Three lower bounds compared for a Hulthén potential with exponential terms

(a) A particle in three dimensions has H = −∇² + V with V = −1/(e^r − 1) − e^(−r) (ħ²/2m = 1). E₀ is its lowest energy. Bound E₀ by a solvable potential, by a factorization and by Temple's inequality.
(b) As in (a), with V = −1/(e^r − 1) − 16e^(−r).

Bounds are rounded outwards (lower ones down, upper ones up), and energy variances are rounded up. Gaps, percentages and ratios of misses come from the rounded numbers as printed.

(a) The ground state has no node, so work among s states. On u = rψ, with u(0) = 0, H acts as −u″ + Vu. Put z = 1 − e^(−r) ∈ (0, 1), so that z′ = 1 − z and V = z − 1/z.

The Hulthén potential V₀ = −3/(2z) has levels eₙ = −(3/2 + (n + 1)²)²/(2n + 2)² while (n + 1)² < 3/2, and a continuum from −3/2. Since
  z(V − V₀ − 141/100) = 1/2 − 141z/100 + z² = (z − 141/200)² + 119/40000 ≥ 0
min–max gives E₀ ≥ −25/16 + 141/100 = −61/400.

For real W(r), integrating ‖u′ + Wu‖² by parts gives H = A†A + U, with A = d/dr + W and U = V + W′ − W² (it is enough to treat u that vanish near r = 0). As A†A ≥ 0, E₀ ≥ inf U, and a number lies under U if the difference can be written with no negative term. With W = a/z + b + kz, U = −(a² + a)/z² + (−2ab + a − 1)/z − 2ak − b² + k + (−2bk − k + 1)z − k²z², and inf U is largest near a = −1.00, b = 1.01 and k = 0.275. For W = −1/z + 101/100 + 7z/25,
  W′ = 1/z² − 1/z + 7/25 − 7z/25 and W² = 1/z² − 101/(50z) + 4601/10000 + 707z/1250 + 49z²/625
  U = 1/(50z) − 1801/10000 + 193z/1250 − 49z²/625
  z(U + 169/2000) = 1/50 − 239z/2500 + 193z²/1250 − 49z³/625 = (1 − z)[(49/625)(z − 1/2)² + 3z/1250] + 1/2500 ≥ 0
so E₀ ≥ −169/2000 = −0.0845.

Let E₁ be the bottom of the rest of the spectrum in this sector. The Hulthén potential V₀ = −3/z has levels eₙ = −(3 + (n + 1)²)²/(2n + 2)² while (n + 1)² < 3, and a continuum from −3. Since
  z(V − V₀ − 3) = 2 − 3z + z² = (1 − z)(2 − z) ≥ 0
min–max gives E₁ ≥ −3 + 3 = 0. If E₁ ≥ ρ, then (H − E₀)(H − ρ) ≥ 0, so a state of mean energy η < ρ and variance σ² gives Temple's bounds η − σ²/(ρ − η) ≤ E₀ ≤ η.

For u = φ = z e^(−r/6), (H + 49/36)u = (1/(3z) + z)φ. Averaging over the normalized φ², ⟨zⁿ⁺¹⟩/⟨zⁿ⟩ = 3(n + 3)/(3n + 10), so ⟨1/z²⟩ = 14/9, ⟨1/z⟩ = 7/6, ⟨z⟩ = 9/10 and ⟨z²⟩ = 54/65. Then
  (u, (H + 49/36)u) = ⟨1/(3z) + z⟩ = 7/18 + 9/10 = 58/45
  ‖(H + 49/36)u‖² = ⟨1/(9z²) + 2/3 + z²⟩ = 14/81 + 2/3 + 54/65 = 8794/5265
so η = −49/36 + 58/45 = −13/180 and σ² = 8794/5265 − (58/45)² = 238/26325. Thus E₀ ≥ −13/180 − (238/26325)/(13/180) = −1201/6084 > −0.1975.

So −0.0845 ≤ E₀ ≤ −0.0722, a gap of 15% of the binding energy. Numerically (uncertified) E₀ ≈ −0.08248. On the same scale the lower bounds −0.1525, −0.0845 and −0.1975 miss it by 85%, 2.4% and 139%, and the upper by 12%. Here the factorization comes 0.07002/0.00202 ≈ 35 times closer than the solvable potential.

(b) Put z = 1 − e^(−r) ∈ (0, 1), so that z′ = 1 − z and V = −1/z − 15 + 16z.

The Hulthén potential V₀ = −4/z has levels eₙ = −(4 + (n + 1)²)²/(2n + 2)² while (n + 1)² < 4, and a continuum from −4. Since
  z(V − V₀ + 7/6) = 3 − 83z/6 + 16z² = 16(z − 83/192)² + 23/2304 ≥ 0
min–max gives E₀ ≥ −25/4 − 7/6 = −89/12.

With W = a/z + b + kz, U = −(a² + a)/z² + (−2ab + a − 1)/z − 2ak − b² + k − 15 + (−2bk − k + 16)z − k²z², and inf U is largest near a = −1.00, b = 1.33 and k = 2.15. For W = −1/z + 4/3 + 32z/15,
  W′ = 1/z² − 1/z + 32/15 − 32z/15 and W² = 1/z² − 8/(3z) − 112/45 + 256z/45 + 1024z²/225
  U = 2/(3z) − 467/45 + 368z/45 − 1024z²/225
  z(U + 278/45) = 2/3 − 21z/5 + 368z²/45 − 1024z³/225 = (z − 3/8)²(1066/225 − 1024z/225) + (2/75)(z − 1/8)² ≥ 0
so E₀ ≥ −278/45 > −6.178.

The Hulthén potential V₀ = −9/z has levels eₙ = −(9 + (n + 1)²)²/(2n + 2)² while (n + 1)² < 9, and a continuum from −9. Since
  z(V − V₀ − 61/8) = 8 − 181z/8 + 16z² = 16(z − 181/256)² + 7/4096 ≥ 0
min–max gives E₁ ≥ −169/16 + 61/8 = −47/16 > −3.

For u = (1 + 7z/3)φ with φ = z e^(−2r), (H + 6)u = (−2/(3z) + 37/3 − 127z/3 + 112z²/3)φ. Averaging over the normalized φ², ⟨zⁿ⁺¹⟩/⟨zⁿ⟩ = (n + 3)/(n + 7), so ⟨1/z²⟩ = 15, ⟨1/z⟩ = 3, ⟨z⟩ = 3/7, ⟨z²⟩ = 3/14, ⟨z³⟩ = 5/42 and ⟨z⁴⟩ = 1/14. Then
  ‖u‖² = ⟨1 + 14z/3 + 49z²/9⟩ = 1 + 2 + 7/6 = 25/6
  (u, (H + 6)u) = ⟨−2/(3z) + 97/9 − 122z/9 − 553z²/9 + 784z³/9⟩ = −2 + 97/9 − 122/21 − 79/6 + 280/27 = 65/378
  ‖(H + 6)u‖² = ⟨4/(9z²) − 148/(9z) + 1877/9 − 1094z + 2713z² − 28448z³/9 + 12544z⁴/9⟩ = 20/3 − 148/3 + 1877/9 − 3282/7 + 8139/14 − 10160/27 + 896/9 = 89/54
so η = −6 + (65/378)/(25/6) = −1877/315 and σ² = (89/54)/(25/6) − (13/315)² < 0.394. Thus E₀ ≥ −1877/315 − 0.394/(−3 + 1877/315) > −6.092.

So −6.092 ≤ E₀ ≤ −5.958, a gap of 2.2% of the binding energy. Numerically (uncertified) E₀ ≈ −5.9718. On the same scale the lower bounds −7.417, −6.178 and −6.092 miss it by 24%, 3.5% and 2.0%, and the upper by 0.23%. Here Temple's inequality comes 0.2062/0.1202 ≈ 1.7 times closer than the factorization.